Building the Kantorovich potential of three electrons on 9 sites of a square lattice

A finite lattice model has three electrons, at most one per site. The sites are A (1,0), B (0,1), C (1,1), D (2,1), E (1,2), F (2,2), G (0,3), H (1,3), J (2,3):

    A
  B C D
    E F
  G H J

The Coulomb pair energy 120/r is rounded to w = 120, 85, 60, 54, 42, 40, 38 at squared distances r² = 1, 2, 4, 5, 8, 9, 10. The mean occupations are ρ = A 0.2, B 0.2, C 0.3, D 0.35, E 0.35, F 0.75, G 0.2, H 0.3, J 0.35. A plan is a mixture of configurations (lists of occupied sites) with these means, and V is the least mean repulsion of any plan. No quantum state with these occupations has less.

The pair energies are
   B   C   D   E   F  G   H   J
A 85 120  85  60  54 38  40  38
B    120  60  85  54 60  54  42
C        120 120  85 54  60  54
D             85 120 42  54  60
E                120 85 120  85
F                    54  85 120
G                       120  60
H                           120

Given any potential u on the sites, call a configuration's repulsion minus its sum of u its net energy. If c is the lowest of the 84 net energies, averaging gives V ≥ c + Σ u_i ρ_i. Start from u = 0. The lowest configuration is AGJ, so V ≥ c = 38 + 38 + 60 = 136.

If every lowest configuration has at most k electrons in a set S, but ρ(S) > k, raising u on S by δ gains δ(ρ(S) − k), until a fuller configuration ties. Each step scans many sets for an S with a large gain. It lists the configurations that are lowest, then one that ties with them soonest and its present net energy. A site written twice counts double, and is raised by 2δ.
1. S = CDEFHJ has ρ = 2.4 but gets 1 from AGJ. BDJ has 2 there, at 162, so δ = 26. Now u = (0, 0, 26, 26, 26, 26, 0, 26, 26), c = 110, V ≥ 172.4.
2. S = CDEF has ρ = 1.75 but gets at most 1 from AGJ, BDJ, DGJ. CFG has 2 there, at 193 − 26 − 26 = 141, so δ = 31. Now u = (0, 0, 57, 57, 57, 57, 0, 26, 26), c = 79, V ≥ 195.65.
3. S = BEF has ρ = 1.3 but gets at most 1 from BDJ, CFG, DGJ. BFH has 2 there, at 193 − 57 − 26 = 110, so δ = 31. Now u = (0, 31, 57, 57, 88, 88, 0, 26, 26), c = 48, V ≥ 204.95.
4. S = ACDEFHJ has ρ = 2.6 but gets 2 from BDJ, BFH, CFG. AEF has 3 there, at 234 − 88 − 88 = 58, so δ = 10. Now u = (10, 31, 67, 67, 98, 98, 0, 36, 36), c = 28, V ≥ 210.95.
5. S = FJ has ρ = 1.1 but gets 1 from AEF, BDJ, BFH, CFG. BFJ has 2 there, at 216 − 31 − 98 − 36 = 51, so δ = 23. Now u = (10, 31, 67, 67, 98, 121, 0, 36, 59), c = 5, V ≥ 213.25.
6. S = ADFGHJ has ρ = 2.15 but gets 2 from AEF, BDJ, BFH, BFJ, CFG. AFH has 3 there, at 179 − 10 − 121 − 36 = 12, so δ = 7. Now u = (17, 31, 67, 74, 98, 128, 7, 43, 66), c = −9, V ≥ 214.3.
7. S = DF has ρ = 1.1 but gets 1 from AEF, AFH, BDJ, BFH, BFJ, CFG. BDF has 2 there, at 234 − 31 − 74 − 128 = 1, so δ = 10. Now u = (17, 31, 67, 84, 98, 138, 7, 43, 66), c = −19, V ≥ 215.3.
8. S = CDEFHJ has ρ = 2.4 but gets 2 from AEF, AFH, BDF, BDJ, BFH, BFJ, CFG. CFH has 3 there, at 230 − 67 − 138 − 43 = −18, so δ = 1. Now u = (17, 31, 68, 85, 99, 139, 7, 44, 67), c = −21, V ≥ 215.7.
9. S = DEFFGHJ has ρ = 3.05 but gets at most 3 from AEF, AFH, BDF, BDJ, BFH, BFJ, CFG, CFH, DEJ. DFG has 4 there, at 216 − 85 − 139 − 7 = −15, so δ = 6. Now u = (17, 31, 68, 91, 105, 151, 13, 50, 73), c = −39, V ≥ 216.

The lowest configurations can now be mixed into ρ, and such a plan attains the bound:
probability | configuration | repulsion | sum of u
0.25 | DEJ | 85 + 60 + 85 = 230 | 269
0.15 | CFG | 85 + 54 + 54 = 193 | 232
0.15 | CFH | 85 + 60 + 85 = 230 | 269
0.1 | AEF | 60 + 54 + 120 = 234 | 273
0.1 | AFH | 54 + 40 + 85 = 179 | 218
0.1 | BFJ | 54 + 42 + 120 = 216 | 255
0.05 | BDF | 60 + 54 + 120 = 234 | 273
0.05 | BFH | 54 + 54 + 85 = 193 | 232
0.05 | DFG | 120 + 42 + 54 = 216 | 255
Hence V = 0.25·230 + 0.15·193 + 0.15·230 + 0.1·234 + 0.1·179 + 0.1·216 + 0.05·234 + 0.05·193 + 0.05·216 = 216, which is 113.16 below the mean field, Σ_{i<j} w_ij ρ_i ρ_j ≈ 329.16. Relative to that 113.16, the gap was 71% initially, 18% after step 2, 2.4% after step 5, 0.62% after step 7 and 0.27% after step 8.

A state with this density exceeds V by its mean net energy above c. The next configurations are AFG (4 above), BDJ (6 above), CFJ (6 above), DFH (6 above), AFJ (10 above) and BEF (11 above). So any state with this density, quantum or classical, whose repulsion is at most 216.4 has at least 90% of its probability on the nine lowest ones.